Moment hierarchy for the spin-1/2 Heisenberg model on a five-coordinated tetragonal net, J = (0.8, 1, 0.5)

Spins 1/2 sit on an infinite five-coordinated tetragonal net. Its 3D cell has eight sites (A1 to A8), and A4(1,0,0) is A4 shifted by (1,0,0) cells. Each cell's 20 bonds form three symmetry classes:
class 1, J₁ = 0.8: A1–A4, A1–A4(1,0,0), A2–A7, A2–A7(0,−1,0), A3–A5, A3–A5(−1,0,0), A6–A8, A6–A8(0,1,0) (making chains)
class 2, J₂ = 1: A1–A2, A1–A2(0,0,−1), A3–A6, A3–A6(−1,1,−1), A4–A8, A4–A8(0,1,−1), A5–A7, A5–A7(−1,0,−1) (making chains)
class 3, J₃ = 0.5: A1–A3, A2–A6(0,1,0), A4–A5(−1,−1,0), A7–A8(1,2,0) (making dimers)
H = Σ J Sᵢ·Sⱼ counts each bond once, with ħ = 1. Bound the ground-state energy per site, e.

Bounds and proved ranges are rounded outwards (lower ends down, upper ends up), and a tiny safety margin can shift even round values. Gaps and percentages come from the printed numbers.

Let c₁, c₂, c₃ be the means of ⟨S·S⟩ over each class. Then e = 0.8 c₁ + c₂ + 0.25 c₃. Squares give a first bound. Their four-spin terms cancel by S×S = iS, and an unbonded pair is given its extreme S·S.
Let S be A1's spin, and L₁ the sum over A4, A4(1,0,0), L₂ the sum over A2, A2(0,0,−1) and L₃ the spin of A3. For U = −2.85 S − 0.38 L₁ − 0.5 L₂ − 0.22 L₃ + iS×(0.76 L₁ + L₂ + 0.45 L₃) and V = 1.42 + S·(0.76 L₁ + L₂ + 0.45 L₃),
  0 ≤ U†·U + V² = 8.108275 + 7.5012 S·L₁ + 9.39 S·L₂ + 4.6965 S·L₃ + 0.5776 L₁² + 1.52 L₁·L₂ + 0.6802 L₁·L₃ + L₂² + 0.895 L₂·L₃ + 0.200275 L₃².
On average S·L₁ = 2c₁, S·L₂ = 2c₂, S·L₃ = c₃, L₁² ≤ 2, L₁·L₂ ≤ 1, L₁·L₃ ≤ 0.5, L₂² ≤ 2, L₂·L₃ ≤ 0.5 and L₃² = 0.75, so 15.0024 c₁ + 18.78 c₂ + 4.6965 c₃ ≥ −439081/32000.
Multiplying by 0.05325 gives e ≥ −0.73066 + R, with the remainder R = 0.00113 c₁ − 0.00004 c₂ − 0.00009 c₃ (rounded away from zero). Since c₁ ≥ −3/4, c₂ ≤ 1/4 and c₃ ≤ 1/4, R ≥ −0.00088. So e ≥ −0.7316.

Any state bounds e from above. These repeat a unit along the given cell vectors, perhaps with commuting or disjoint gates on top, so that interval arithmetic can evaluate them on the infinite lattice.
optimized unit | repeated by | e ≤
eight unentangled spins | (1,0,0) (0,1,0) (0,0,1) | −0.3875 + 10⁻⁶
eight spins with 20 commuting gates exp(−iθSᶻSᶻ), one a bond, in local axes | (1,0,0) (0,1,0) (0,0,1) | −0.5335
one 16-site cluster | (1,0,0) (1,−1,2) (0,1,0) | −0.4856
one 16-site cluster joined by four 4-site gates | (1,0,1) (1,−1,0) (0,1,−1) | −0.5358

The matrix ⟨P†Q⟩ over any list of operators is positive semidefinite in every state. A ground state averaged over symmetries keeps its energy, so entries can be equated under translations and 8 point operations, and many vanish or coincide by spin symmetries and time reversal. Optimizing over the remaining entries, or moments, is a semidefinite program, whose dual certificate is verified in interval arithmetic. The list is centred on A1, with 1 included, and reach is the sum of an operator's sites' distances from the centre, in bonds. For example, with A1, A4, A2 as sites 0 to 2, the matrix's real part, summed over components, includes
P \ Q | S₀ | S₁ | S₂ | iS₀×S₁ | iS₀×S₂
S₀ | 3/4 | c₁ | c₂ | −c₁ | −c₂
S₁ | c₁ | 3/4 | ⟨S₁·S₂⟩ | c₁ | 0
S₂ | c₂ | ⟨S₁·S₂⟩ | 3/4 | 0 | c₂
iS₀×S₁ | −c₁ | c₁ | 0 | 3/8 − (1/2)c₁ | (1/2)⟨S₁·S₂⟩
iS₀×S₂ | −c₂ | 0 | c₂ | (1/2)⟨S₁·S₂⟩ | 3/8 − (1/2)c₂

rung | operators added (how many) | moments | e ≥ | relative gap to −0.5358 | uncertified c₁, c₂, c₃ | seconds
1 | Sᵢ to reach 1 (6) | 13 | −1.5376 | 187% | −0.75, −0.75, −0.75 | <0.1
2 | Sᵢ to reach 2 (26) | 111 | −1.2288 | 129% | −0.62, −0.69, −0.15 | <0.1
3 | Sᵢ·Sⱼ on bonds to reach 4 (30) | 336 | −0.8528 | 59% | −0.39, −0.49, −0.19 | <0.1
4 | Sᵢ×Sⱼ on bonds to reach 1 (5) | 336 | −0.6669 | 24% | −0.31, −0.39, −0.14 | <0.1
5 | rank-2 SᵢSⱼ on bonds to reach 1 (5) | 336 | −0.6669 | 24% | −0.31, −0.39, −0.14 | <0.1
6 | products of spins two steps apart to reach 2 (90) | 1300 | −0.6473 | 21% | −0.29, −0.38, −0.15 | 1
7 | three-spin products to reach 2 (40) | 1300 | −0.6463 | 21% | −0.29, −0.38, −0.14 | 1
8 | Sᵢ×Sⱼ on bonds to reach 4 (30); rank-2 SᵢSⱼ on bonds to reach 4 (30); products of spins two steps apart to reach 3 (120); three-spin products to reach 3 (120) | 3447 | −0.6154 | 15% | −0.27, −0.37, −0.13 | 14
Rank 2 is the symmetric traceless part of the tensor product, and pairs two steps apart get all three products. Three-spin products live on connected triples, as Sᵢ(Sⱼ·Sₖ) and Sᵢ·(Sⱼ×Sₖ). The levels of a three-arm star require c₁ + 2c₂ ≥ −1.25, but rungs 1, 2 and 3 have −2.25, −2.00 and −1.37. Rung 4 has −1.09.

Starting from rung 7's −0.6463, each group of operators is either dropped or extended by one shell, and the extensions' gains were used to choose rung 8:
operators | e ≥ if dropped | next reach (how many) | moments | e ≥ if extended
Sᵢ | −0.6468 | 3 (88) | 3160 | −0.6242
Sᵢ·Sⱼ on bonds | −0.6468 | not run | – | –
Sᵢ×Sⱼ on bonds | −0.6464 | 3 (25) | 2347 | −0.6279
rank-2 SᵢSⱼ on bonds | −0.6463 | 3 (25) | 2347 | −0.6463
products of spins two steps apart | −0.6640 | 3 (120) | 1978 | −0.6440
three-spin products | −0.6473 | 3 (120) | 2347 | −0.6261
Dropping products of spins two steps apart costs most, 0.0177 or 16% of that rung's gap. Of the extensions that were run, that of Sᵢ gains most, 0.0221 or 20% of that rung's gap. Adding Sᵢ·Sⱼ on bonds gained 0.376 at first, but only 0.0005 of that is lost by dropping them now.

Rung 8 raises the −0.7316 worked out above to −0.6154, with a separate certificate that isn't printed. So −0.6154 ≤ e ≤ −0.5358, which is 0.1483 to 0.2279 below the unentangled state's −0.3875. Minimizing and maximizing a mean under rung 7 and e ≤ −0.5358 bounds it too.
symmetry-averaged mean | rung 8, uncertified | best trial state | proved range
c₁ | −0.273 | −0.258 | −0.466 to −0.018
c₂ | −0.365 | −0.367 | −0.480 to −0.122
c₃ | −0.127 | 0.149 | −0.533 to 0.241
S·S on A1–A5 (2 steps) | −0.028 | not run | −0.340 to 0.229
S·S on A1–A7(0,−1,0) (2 steps) | 0.123 | not run | −0.164 to 0.248
S·S on A1–A3(1,0,0) (3 steps) | 0.043 | not run | ≥ −0.593
S·S on A1–A7(−1,0,−1) (3 steps) | 0.072 | not run | not run
S·S on A1–A1(0,1,0) (4 steps) | 0.284 | not run | not run

At other values of J₃, rung 7 and a state with commuting gates, its repeating unit and angles chosen afresh for each row, give these bounds, beside the rung's uncertified means:
J₃ | e ≥ | e ≤ | relative gap | c₁ | c₂ | c₃ | S·S on A1–A5
−0.1 | −0.6512 | −0.5872 | 11% | −0.32 | −0.39 | 0.16 | −0.19
0.1 | −0.6382 | −0.5688 | 12% | −0.32 | −0.39 | 0.09 | −0.15
0.3 | −0.6364 | −0.5508 | 16% | −0.30 | −0.39 | −0.05 | −0.08
0.7 | −0.6649 | −0.5275 | 26% | −0.27 | −0.37 | −0.23 | 0.02
0.9 | −0.6913 | −0.5583 | 24% | −0.26 | −0.35 | −0.30 | 0.06
1.3 | −0.7633 | −0.6316 | 21% | −0.23 | −0.31 | −0.42 | 0.10